Thermal correlation of the spin-½ XXZ model on the hyperoctagon lattice at T = 8

The infinite hyperoctagon lattice has sites A, B, C and D in each cell (x,y,z). The bonds are A–B, A–C(1,0,0), A–D(0,0,−1), B–C, B–D, C–D(0,1,0) and their translates, where a bare letter means cell 0. Each site has Pauli matrices X, Y, Z, and H is the sum of XᵢXⱼ + YᵢYⱼ + 2 ZᵢZⱼ over bonds. Bound ⟨Z₁Z₂⟩, where spin 1 is on A and spin 2 is on B, in any equilibrium state at temperature T = 8 that has all of H's symmetries.

Bounds are rounded outwards (lower ones down, upper ones up), unless marked "about". Gaps come from the printed numbers.

In equilibrium no local operator a can lower the free energy, which gives the energy–entropy balance ⟨a†[H,a]⟩/T ≥ ⟨a†a⟩ ln(⟨a†a⟩/⟨aa†⟩). The right side is convex, and so at least its tangent (1 + t)⟨a†a⟩ − c⟨aa†⟩ whenever c ≥ eᵗ.

Number the nearby sites 3 = C(1,0,0), 4 = D(0,0,−1), 5 = C, 6 = D. Then [H, X₁] = −2iZ₁Y₂ + 4iY₁Z₂ − 2iZ₁Y₃ + 4iY₁Z₃ − 2iZ₁Y₄ + 4iY₁Z₄ and [H, Z₁] = −2iY₁X₂ + 2iX₁Y₂ − 2iY₁X₃ + 2iX₁Y₃ − 2iY₁X₄ + 2iX₁Y₄, and so on. Symmetry, with complex conjugation, reduces the averages needed below to m₁ = ⟨Z₁Z₂⟩, m₂ = ⟨X₁X₂⟩, m₃ = ⟨Z₂Z₃⟩ and m₄ = ⟨X₂X₃⟩. Each inequality is scaled to whole numbers.

For a lower bound:
a = X₁X₂ − Y₁Y₂ has ⟨a†a⟩ = 2 + 2m₁, ⟨aa†⟩ = 2 + 2m₁ and ⟨a†[H,a]⟩ = −32m₁ − 16m₂ − 32m₃, and with t = 0, c = 1 gives −2m₁ − m₂ − 2m₃ ≥ 0.
a = X₂ + X₁ + iY₁Z₂ + iZ₁Y₂ has ⟨a†a⟩ = 4 − 4m₁ + 8m₂, ⟨aa†⟩ = 4 + 4m₁ and ⟨a†[H,a]⟩ = 8 − 40m₁ − 16m₂ + 32m₃ − 32m₄, and with t = 3/2, c = 9/2 gives 9 + 23m₁ − 22m₂ + 4m₃ − 4m₄ ≥ 0.
a = X₂ − X₁ − iY₁Z₂ + iZ₁Y₂ has ⟨a†a⟩ = 4 − 4m₁ − 8m₂, ⟨aa†⟩ = 4 + 4m₁ and ⟨a†[H,a]⟩ = 24 − 56m₁ − 80m₂ + 32m₃ + 32m₄, and with t = 3/2, c = 9/2 gives 11 + 21m₁ + 10m₂ + 4m₃ + 4m₄ ≥ 0.
The positive operator (1 − X₂X₃)(1 − Y₂Y₃) gives 1 − m₃ − 2m₄ ≥ 0.
Added with weights 16, 3, 8, 10, these make 125 + 205m₁ − 2m₂ + 2m₃ ≥ 0. As no m exceeds 1 in size, m₁ ≥ −129/205, about −0.629.

For an upper bound:
a = X₁X₂ + Y₁Y₂ has ⟨a†a⟩ = 2 − 2m₁, ⟨aa†⟩ = 2 − 2m₁ and ⟨a†[H,a]⟩ = −32m₁ − 16m₂ + 32m₃, and with t = 0, c = 1 gives −2m₁ − m₂ + 2m₃ ≥ 0.
a = X₂ + X₁ − iY₁Z₂ − iZ₁Y₂ has ⟨a†a⟩ = 4 + 4m₁, ⟨aa†⟩ = 4 − 4m₁ + 8m₂ and ⟨a†[H,a]⟩ = −8 − 40m₁ − 32m₂ − 32m₃, and with t = 1/8, c = 17/15 gives −29 − 421m₁ + 152m₂ − 120m₃ ≥ 0.
a = X₂ − X₁ + iY₁Z₂ − iZ₁Y₂ has ⟨a†a⟩ = 4 + 4m₁, ⟨aa†⟩ = 4 − 4m₁ − 8m₂ and ⟨a†[H,a]⟩ = −24 − 56m₁ − 32m₂ − 32m₃, and with t = −1/4, c = 11/14 gives −5 − 23m₁ − 18m₂ − 7m₃ ≥ 0.
Added with weights 74, 1, 4, these make −49 − 661m₁ + 6m₂ ≥ 0. As no m exceeds 1 in size, m₁ ≤ −43/661, about −0.065.

Imposing this for every a on k connected sites, at 12 equally spaced t up to ±1.1, with stationarity and positive density matrices on k + 1 sites, is a semidefinite program. Gaps are relative to the size of a 14-site cluster's uncertified −0.25.
k | shapes of k sites | unknown averages | m₁ ≥ | m₁ ≤ | gap | time
1 | 1 | 2 | −1.000 | 0.203 | 481% | 0.1 s
2 | 1 | 4 | −0.668 | −0.077 | 236% | 0.1 s
3 | 1 | 31 | −0.532 | −0.114 | 167% | 0.8 s
The short lower bound above beats the row k = 2, whose grid lacks its t = 0 and 3/2.

At k = 3, the range is [−1.000, 1.000] without the balance inequalities, [−0.948, −0.113] with only the negative t, [−0.532, −0.107] with only the positive t, and [−0.624, −0.112] with four t up to ±0.9. Leaving out stationarity gives [−0.536, −0.113]. At other temperatures, with the t spaced to suit, it is [−0.077, −0.053] at T = 32, [−0.190, −0.087] at T = 16, [−0.949, −0.114] at T = 4 and [−0.954, −0.112] at T = 2.